A sum of squares for a multi-spin Ising model in a transverse field on a triangular prism

Each site has a spin ½ with Pauli matrices X, Y, Z, and a string is a product of these. Enclose the lowest eigenvalue E₀ of
  (a) H = 3Z₁Z₂Z₃ + 4Z₁Z₂Z₄Z₅ + 4Z₁Z₃Z₄Z₆ + 4Z₂Z₃Z₅Z₆ + 3Z₄Z₅Z₆ − X₁ − X₂ − X₃ − X₄ − X₅ − X₆
  (b) H = −Z₁Z₂Z₃ − Z₁Z₂Z₄Z₅ − Z₁Z₃Z₄Z₆ − Z₂Z₃Z₅Z₆ − Z₄Z₅Z₆ − X₁ − X₂ − X₃ − X₄ − X₅ − X₆

Bounds are rounded outwards (lower ones down, upper ones up). Unless stated otherwise, percentages come from the rounded numbers as printed.

(a) Giving each term its own lowest eigenvalue, E₀ ≥ −24. The aim is to write the energy as a constant plus squares A†A, whose means cannot be negative. H is unchanged by the site permutations (1 5 3 4 2 6) and (1 2)(4 5). Average the ground state over the group that these generate, and write ≃ between operators that then have equal means. Then H ≃ 6Z₁Z₂Z₃ + 12Z₁Z₂Z₄Z₅ − 6X₁. In A†A, two strings with real coefficients leave a cross term only if they commute, and a relative factor i reverses that. Take
  A₁ = 6 + 6Z₁Z₂Z₄Z₅ + 6Z₁Z₃Z₄Z₆ + 6Z₂Z₃Z₅Z₆ − 3iZ₁Z₂Y₄Z₅ − 4iZ₁Z₃Y₄Z₆ − iZ₂Z₃Y₅Z₆
    A₁†A₁ = 170 + 144Z₁Z₂Z₄Z₅ + 144Z₁Z₃Z₄Z₆ + 168Z₂Z₃Z₅Z₆ − 84X₄ − 84Z₂Z₃X₄Z₅Z₆ − 12Z₁Z₃Z₄X₅Z₆ − 12X₅ + 8Z₁Z₂Y₄Y₅ ≃ 170 + 456Z₁Z₂Z₄Z₅ − 96X₁ − 96Z₁Z₂X₃Z₄Z₅ + 8Y₁Y₂Z₄Z₅
  A₂ = 6Z₂Z₃Z₅Z₆ + X₃ + 2iZ₁Y₂Z₄Z₅ − iY₁Z₃Z₄Z₆ − 3iZ₂Y₃Z₅Z₆ + 5Z₁Z₅Z₆
    A₂†A₂ = 76 + 24Z₁X₂Z₃Z₄Z₆ − 36X₃ + 60Z₁Z₂Z₃ − 2Y₁Y₃Z₄Z₆ + 6Z₂Z₃Z₅Z₆ + 10Z₁X₃Z₅Z₆ − 10X₁Z₃Z₄Z₅ ≃ 76 + 24Z₁Z₂X₃Z₄Z₅ − 36X₁ + 60Z₁Z₂Z₃ − 2Y₁Y₂Z₄Z₅ + 6Z₁Z₂Z₄Z₅
Let W = A₁†A₁ + 4A₂†A₂, and compare it with the energy term by term:
operator | coefficient in W | in 40H
Z₁Z₂Z₃ | 4·60 = 240 | 240
Z₁Z₂Z₄Z₅ | 456 + 4·6 = 480 | 480
X₁ | −96 + 4·(−36) = −240 | −240
Z₁Z₂X₃Z₄Z₅ | −96 + 4·24 = 0 | 0
Y₁Y₂Z₄Z₅ | 8 + 4·(−2) = 0 | 0
1 | 170 + 4·76 = 474 | 0
So 40H ≃ W − 474. As ⟨W⟩ ≥ 0, E₀ ≥ −11.85.

For an upper bound, take these blocks side by side (unnormalized, with Z = 1 on ↑):
  |↑↑⟩ + 6|↑↓⟩ + |↓↓⟩ on sites 1 and 4, with ⟨X₁⟩ = ⟨X₄⟩ = 6/19, ⟨Z₁⟩ = 18/19, ⟨Z₄⟩ = −18/19, ⟨Z₁Z₄⟩ = −17/19
  |↑↑⟩ + 4|↑↓⟩ + 7|↓↑⟩ + |↓↓⟩ on sites 2 and 3, with ⟨X₂⟩ = ⟨X₃⟩ = 22/67, ⟨Z₂⟩ = −33/67, ⟨Z₃⟩ = 33/67, ⟨Z₂Z₃⟩ = −63/67
  7|↑↑⟩ + |↑↓⟩ + |↓↑⟩ + 4|↓↓⟩ on sites 5 and 6, with ⟨X₅⟩ = ⟨X₆⟩ = 22/67, ⟨Z₅⟩ = ⟨Z₆⟩ = 33/67, ⟨Z₅Z₆⟩ = 63/67
A term's mean is the product of its parts' means in the blocks. This gives ⟨H⟩ = 3·(18/19)·(−63/67) + 4·(−17/19)·(−33/67)·(33/67) + 4·(−17/19)·(33/67)·(33/67) + 4·(−63/67)·(63/67) + 3·(−18/19)·(63/67) − 6/19 − 22/67 − 22/67 − 6/19 − 22/67 − 22/67 ≤ −10.8265.

Hence −11.85 ≤ E₀ ≤ −10.8265, a gap of 9.5% of the trial energy's depth below the spectrum's mean (at 0). Numerically (uncertified) E₀ ≈ −11.5560, so the upper bound has 71% of the slack. Of the unrounded lower bound's slack in the ground state, in shares rounded to add up, the squares in turn hold 81%, 19%.

(b) Term by term, E₀ ≥ −11. Average as before. Then H ≃ −2Z₁Z₂Z₃ − 3Z₁Z₂Z₄Z₅ − 6X₁. Take
  A₁ = 4 − Z₁Z₂Z₄Z₅ − Z₂Z₃Z₅Z₆ − Z₄Z₅Z₆ − 3X₅ − Z₁Z₃Z₅
    A₁² = 29 − 8Z₁Z₂Z₄Z₅ − 8Z₂Z₃Z₅Z₆ − 8Z₄Z₅Z₆ − 24X₅ − 8Z₁Z₃Z₅ + 4Z₁Z₃Z₄Z₆ + 4Z₁Z₂Z₆ + 4Z₂Z₃Z₄ ≃ 29 − 12Z₁Z₂Z₄Z₅ − 8Z₁Z₂Z₃ − 24X₁
Let W = A₁²:
operator | in W | in 4H
Z₁Z₂Z₃ | −8 | −8
Z₁Z₂Z₄Z₅ | −12 | −12
X₁ | −24 | −24
1 | 29 | 0
So 4H ≃ W − 29. Thus E₀ ≥ −29/4 = −7.25.

For an upper bound, start from the state with X₁ = X₂ = X₃ = X₄ = X₅ = X₆ = 1. With c = cos θ and s = sin θ, U = exp(iθG/2) has U†PU = cP + i·sPG if P anticommutes with G. Apply U in turn for
  G = Y₄Z₅Z₆, c₁ = 24/25, s₁ = 7/25
  G = Z₁Z₂Y₃, c₂ = 24/25, s₂ = 7/25
  G = Y₁Z₃Z₄Z₆, c₃ = 24/25, s₃ = 7/25
  G = Z₁Y₂Z₄Z₅, c₄ = 24/25, s₄ = 7/25
Only products of the fixed strings have nonzero means in the starting state, so ⟨Z₁Z₂Z₃⟩ = s₂c₃c₄ = 4032/15625, ⟨Z₁Z₂Z₄Z₅⟩ = c₂s₄ = 168/625, ⟨Z₁Z₃Z₄Z₆⟩ = c₂s₃ = 168/625, ⟨Z₂Z₃Z₅Z₆⟩ = s₃s₄ = 49/625, ⟨Z₄Z₅Z₆⟩ = s₁ = 7/25, ⟨X₁⟩ = c₂c₃c₄ = 13824/15625, ⟨X₂⟩ = c₂c₄ = 576/625, ⟨X₃⟩ = c₂c₃ = 576/625, ⟨X₄⟩ = c₁c₃c₄ = 13824/15625, ⟨X₅⟩ = c₁c₄ = 576/625, ⟨X₆⟩ = c₁c₃ = 576/625. This gives ⟨H⟩ = −4032/15625 − 168/625 − 168/625 − 49/625 − 7/25 − 13824/15625 − 576/625 − 576/625 − 13824/15625 − 576/625 − 576/625 ≤ −6.6099.

Hence −7.25 ≤ E₀ ≤ −6.6099, a gap of 9.7% of the trial energy's depth below the spectrum's mean (at 0). Numerically E₀ ≈ −6.8958, so the lower bound has 55% of the slack.